Is there a gap in a four-state chain with the moves 02 ↔ 11 and 03 ↔ 12 ↔ 30?

Each site of an infinite chain has the states |0⟩, |1⟩, |2⟩, |3⟩, and H = Σhᵢ, where hᵢ acts on 2 consecutive sites as P₁ + P₂ + 2P₃, with orthogonal projectors on
P₁: 3|02⟩ − |11⟩
P₂: |03⟩ − |12⟩ − |30⟩
P₃: |23⟩
Bound Δ, the infimum of the positive spectrum over all finite defects and domain walls between zero-energy states.

All bounds are rounded outwards (lower ones down, upper ones up).

The moves conserve the count N(1) + 2N(2) + 3N(3). Up to period 3, the repeating patterns on which no term acts are 0, 2, 3, 01, 13, 001, 132 and 133.

On 3 sites, h₁+h₂ splits the strings on which it acts into connected classes. Those with the lowest nonzero levels are:
002 011 (and 2 more with this spectrum): [[9,−3], [−3,1]]/10, eigenvalues 0, 1
003 012 030 120 300: [[1,−1,−1,0,0], [−1,1,1,0,0], [−1,1,2,−1,−1], [0,0,−1,1,1], [0,0,−1,1,1]]/3, eigenvalues 0 (×3), 2/3, 4/3
021 102 111: [[9,0,−3], [0,9,−3], [−3,−3,2]]/10, eigenvalues 0, 9/10, 11/10
022 103 112 130: [[27,0,−9,0], [0,10,−10,−10], [−9,−10,13,10], [0,−10,10,10]]/30, characteristic polynomial x²(30x² − 60x + 29), eigenvalues 0 (×2), (30 − √30)/30, (30 + √30)/30
023 113: [[29,−3], [−3,1]]/10, characteristic polynomial 5x² − 15x + 1, eigenvalues (15 − √205)/10, (15 + √205)/10
032 122 302 311: [[10,−10,−10,0], [−10,10,10,0], [−10,10,37,−9], [0,0,−9,3]]/30, characteristic polynomial x²(10x² − 20x + 7), eigenvalues 0 (×2), (10 − √30)/10, (10 + √30)/10
033 123 303 312 330: [[1,−1,−1,0,0], [−1,7,1,0,0], [−1,1,2,−1,−1], [0,0,−1,1,1], [0,0,−1,1,1]]/3, characteristic polynomial x²(9x³ − 36x² + 38x − 10), eigenvalues 0 (×2), 0.399, 1.13, 2.48
203 212 230: [[1,−1,−1], [−1,1,1], [−1,1,7]]/3, characteristic polynomial x(3x² − 9x + 4), eigenvalues 0, (9 − √33)/6, (9 + √33)/6

Lower bounds. Let εₘ be the least nonzero level of m consecutive terms with open ends. Terms more than 1 apart commute, so their products are ≥ 0, and ‖h‖ ≤ 2. Squaring the block and adding its translates, as Knabe did, then gives Δ ≥ (mεₘ − 2)/(m − 1), which no length below makes positive. A semidefinite program also looks for a γ for which H² − γH splits into positive m-term pieces and positive distant products, so Δ ≥ γ.
m | largest matrix | εₘ ≥ | in the class of | unknowns in the program | γ | seconds
2 | 5 | 0.0682 | 023 | 3 | fails (≈ −0.50) | 0.03
3 | 13 | 0.0495 | 0203 | 33 | fails (≈ −0.081) | 0.1
4 | 25 | 0.0424 | 02033 | 283 | fails (≈ −0.043) | 0.5
5 | 63 | 0.0363 | 020033 | – | not run | 0.4

Upper bounds. H maps a finite defect in such patterns only to other shapes and positions of it, and any positive level among these is at least Δ (z is the Bloch phase per step, tried at ±1). A search of hundreds of defects for low levels gave these examples:
- …000 3 000… and …000 12 000… form a closed class, which travels in steps of 1. On it 3H = [[2−z−z⁻¹,−1+z⁻¹], [−1+z,1]]. At z = 1 there is 1 zero mode, and the next level is 1/3.
- …000 2 333… and …000 11 333… form a closed class, which stays in place. On it 10H = [[29,−3], [−3,1]]. Here the lowest level is (15 − √205)/10 ≤ 0.06822.
- …333 0 333… and …333 12 333… form a closed class, which travels in steps of 1. On it 3H = [[2−z−z⁻¹,1−z⁻¹], [1−z,7]]. Its rank is 1 at z = 1, with null vector (1, 0), but 2 at z = −1. So a band rises continuously from zero, as about 0.29 times the squared change in wave number.

Hence Δ = 0, and no block of any length could give a positive bound.